The magnetization curve of the spin-(½, 1, 1) Heisenberg chain with pendant triangles

Each cell n ∈ ℤ has spins aₙ, bₙ and cₙ of lengths ½, 1 and 1 (ħ = 1), and

H = H₀ − h Sᶻ_total, with H₀ = Σₙ [aₙ·aₙ₊₁ + 0.5 (aₙ·bₙ + aₙ·cₙ) + 0.75 bₙ·cₙ].

Bound M, the ground state's Sᶻ per cell, for h ≥ 0.

Bounds on energies, M and h are rounded outwards (lower ones down, upper ones up). Widths come from the printed bounds.

Let e(h) be the ground-state energy per cell. At h = 1.75, the translates of

K = a₁·a₂ + 0.5 a₁·b₁ + 0.5 a₁·c₁ + 0.75 b₁·c₁ − 1.5 aᶻ₁ − 0.25 aᶻ₂ − 1.75 bᶻ₁ − 1.75 cᶻ₁

add up to H. The lowest sectors of K begin at −2.550 for total Sᶻ = 0 (10 states), −3.388 for 1 (8), −3.562 for 2 (4) and −2.875 for 3 (1). So e(1.75) ≥ −3.562.

Below, L ≤ e comes in the same way from clusters of up to seven spins, with the best added operator that cancels between translates. These are separate certificates, which are not printed, and L(1.75) = −3.337 improves on the bound from K. A matrix-product state with ⟨H₀⟩ ≤ ε and magnetization m (both rounded safely) gives e ≤ U = ε − hm, rounded up. Reversing all spins shows that M ≥ 0 for h > 0. A ground state at h is a trial state at h′, so (h′ − h)M ≤ U(h) − L(h′), and the best h′ on each side gives the last column. A cluster certificate proves M = 2.5 for h > 3.089.

h | ε | m | U | L | proved M
0 | −1.9428 | 0 | −1.9428 | −2.00001 | within ±0.16
0.25 | −1.9391 | 0.0289 | −1.9463 | −2.005 | 0 to 0.27
0.5 | −1.9273 | 0.0601 | −1.9573 | −2.02 | 0 to 0.49
0.75 | −1.6779 | 0.5 | −2.0529 | −2.079 | 0.13 to 1.01
1 | −1.2118 | 1.0323 | −2.2441 | −2.303 | 0.66 to 1.24
1.25 | −1.1668 | 1.0723 | −2.5071 | −2.572 | 0.85 to 1.42
1.5 | −0.5737 | 1.5 | −2.8237 | −2.86 | 1.04 to 2.06
1.75 | 0.3426 | 2.0662 | −3.2732 | −3.337 | 1.65 to 2.21
2 | 0.4178 | 2.1063 | −3.7948 | −3.868 | 1.86 to 2.24
2.25 | 0.5118 | 2.1504 | −4.3266 | −4.408 | 1.97 to 2.28
2.5 | 0.634 | 2.2018 | −4.8705 | −4.949 | 2.04 to 2.32
2.75 | 0.8067 | 2.2674 | −5.4286 | −5.489 | 2.09 to 2.40
3 | 1.1167 | 2.3747 | −6.0074 | −6.03 | 2.13 to 2.48
3.25 | 1.5 | 2.5 | −6.625 | −6.625 | 2.5

The trial magnetization rises at every step of this grid until it saturates.

At h = 1.5, the rows 1 and 1.75 give (−2.303 + 2.8237)/0.5 ≤ M ≤ (−2.8237 + 3.337)/0.25. That interval depends on the cluster (a run of sites in the order a₁, b₁, c₁, a₂, …) as follows. The row a₁…a₂ beats the −3.562 of K on the same cluster, because K has only simple weights and no other added operator.

best of up to three clusters of each length, by the sum of both L | L(1) | L(1.75) | M(1.5) | width, as a part of saturation | time
a₁…a₂ | −2.541 | −3.558 | 0.56 to 2.5 | 78% | 0.1 s
c₁…a₃ | −2.535 | −3.553 | 0.57 to 2.5 | 77% | 0.2 s
a₁…c₂ | −2.528 | −3.545 | 0.59 to 2.5 | 76% | 0.4 s
first table (up to 7 spins) | −2.303 | −3.337 | 1.04 to 2.06 | 41% | 2 s

The rounded table can't prove an exactly flat plateau, but it limits how wide one can be. A state of magnetization M has ⟨H₀⟩ ≥ L + hM for every row of the first table. To be a ground state it must lie at or below every trial energy, which is possible only between the fields listed here for chosen values of M.

M | ⟨H₀⟩ ≥ | lowest h | highest h
1/2 | −1.704 | (−1.704 + 1.9273)/(0.5 − 0.0601) ≥ 0.50 | (−1.2118 + 1.704)/(1.0323 − 0.5) ≤ 0.93
3/2 | −0.61 | (−0.61 + 1.1668)/(1.5 − 1.0723) ≥ 1.30 | (0.3426 + 0.61)/(2.0662 − 1.5) ≤ 1.69